Quantum free energy of two quartic oscillators with a biquadratic coupling at T = 1/2

With ħ and Boltzmann's constant 1, H = (p_x² + p_y²)/2 + V on the whole plane, and V = (1/2)x² + 2y² + x⁴ + y⁴ + x²y². Bound F = −T ln Z, where Z = tr e^(−H/T).

Bounds are rounded outwards (lower ones down, upper ones up), and the gaps between them come from the printed numbers, unless stated otherwise.

Take a Gaussian state centred at 0 with covariances [1/4, 0; 0, 3/16] in position and [12/11, 0; 0, 15/11] in momentum. By Wick, ⟨x⁴⟩ = 3/16, ⟨x²y²⟩ = 3/64, ⟨y⁴⟩ = 27/256, ⟨x²⟩ = 1/4 and ⟨y²⟩ = 3/16, so ⟨H⟩ = 27/22 + 3/16 + 3/64 + 27/256 + 1/8 + 3/8 = 5821/2816. The covariances' product has eigenvalues (n + ½)² = 45/176, 3/11, and those Bose occupations give the entropy S = Σ[(n + 1)ln(n + 1) − n ln n] ≈ 0.1420. Any state has ⟨H⟩ − TS ≥ F (Gibbs–Bogoliubov), so F ≤ 1.9962.

Oscillator states |n,m⟩ of frequencies 2 and 5/2 have ⟨H⟩ = (3/8)n² + (1/5)nm + (6/25)m² + (69/40)n + (239/100)m + 803/400, whose lowest values are 2.008, 4.108, 4.638, 6.938, 6.958, 7.748. By Peierls's inequality their Boltzmann factors sum to at most Z, so all those with n, m ≤ 17 together give F ≤ 1.9975.

From below, V = (13/10)x² + (12/5)y² − 1/5 + P with P = (x² − 2/5)² + (y² − 1/5)² + (xy)² ≥ 0. Dropping P lowers every level, and leaves a harmonic well with floor −1/5 and ω² = 13/5, 24/5. The floor plus Σ T ln(2 sinh(ω/2T)), about −0.20000 + 0.78594 + 1.08915, gives F ≥ 1.6750.

Golden–Thompson, tr e^(A+B) ≤ tr e^A e^B, puts F above its classical value: Z ≤ (T/2π) ∫e^(−V/T). The first factor is 0.07958, and interval arithmetic puts the integral at most 0.99063, so F ≥ 1.2702.

Jensen's inequality for paths about their centroid (Feynman–Hibbs) smears V with variance 1/(12T) = 1/6 into x⁴ + x²y² + y⁴ + (5/3)x² + (19/6)y² + 11/18. The same formula then bounds Z from below, with an integral of at least 0.17575, so F ≤ 2.1349.

Another split, picked for its gap in a larger basis, is V = (7/2)x² + 5y² − 9/2 + P with P = (x² − 3/2)² + (y² − 3/2)² + (xy)². Now keep P, and let Π project on the harmonic well's states of few quanta. The levels of ΠHΠ bound F from above. Replacing P by the smaller PΠ(ΠPΠ)⁻¹ΠP (Bazley–Fox) bounds it from below, and changes only finitely many harmonic levels, so the rest sum exactly. Gaps are relative to the estimated mean energy above V's minimum, Δ ≈ 2.05.
quanta | states | F ≥ | F ≤ | gap/Δ | time
1 | 3 | 1.872 | 2.063 | 9.3% | <0.01 s
2 | 6 | 1.9793 | 1.9877 | 0.41% | <0.01 s
4 | 15 | 1.98239 | 1.98330 | 0.044% | <0.01 s
6 | 28 | 1.982647 | 1.982720 | 0.0036% | <0.01 s
8 | 45 | 1.9826661 | 1.9826727 | 0.00032% | <0.01 s
12 | 91 | 1.9826678 | 1.9826680 | 9.8×10⁻⁶% | 0.03 s
With 15 states the first levels lie in [1.9944, 1.9948], [3.99, 4.03], [4.56, 4.59], [6.46, 6.53], [6.70, 6.74], [7.49, 7.53]. With the first split, 45 states would leave an unrounded gap of 0.0079% of Δ.

These are the bounds on F over a range of temperatures, with each simple method's parameters chosen anew.
T | harmonic: F ≥ | classical: F ≥ | 91 states | Gaussian: F ≤ | Peierls: F ≤ | Hibbs: F ≤
1 | 1.363 | 1.326 | [1.782, 1.783] | 1.810 | 1.806 | 1.812
1/2 | 1.675 | 1.270 | [1.982, 1.983] | 1.997 | 1.998 | 2.135
1/4 | 1.708 | 0.946 | [1.994, 1.995] | 2.007 | 2.007 | 2.800
1/8 | 1.708 | 0.633 | [1.994, 1.995] | 2.007 | 2.007 | 5.607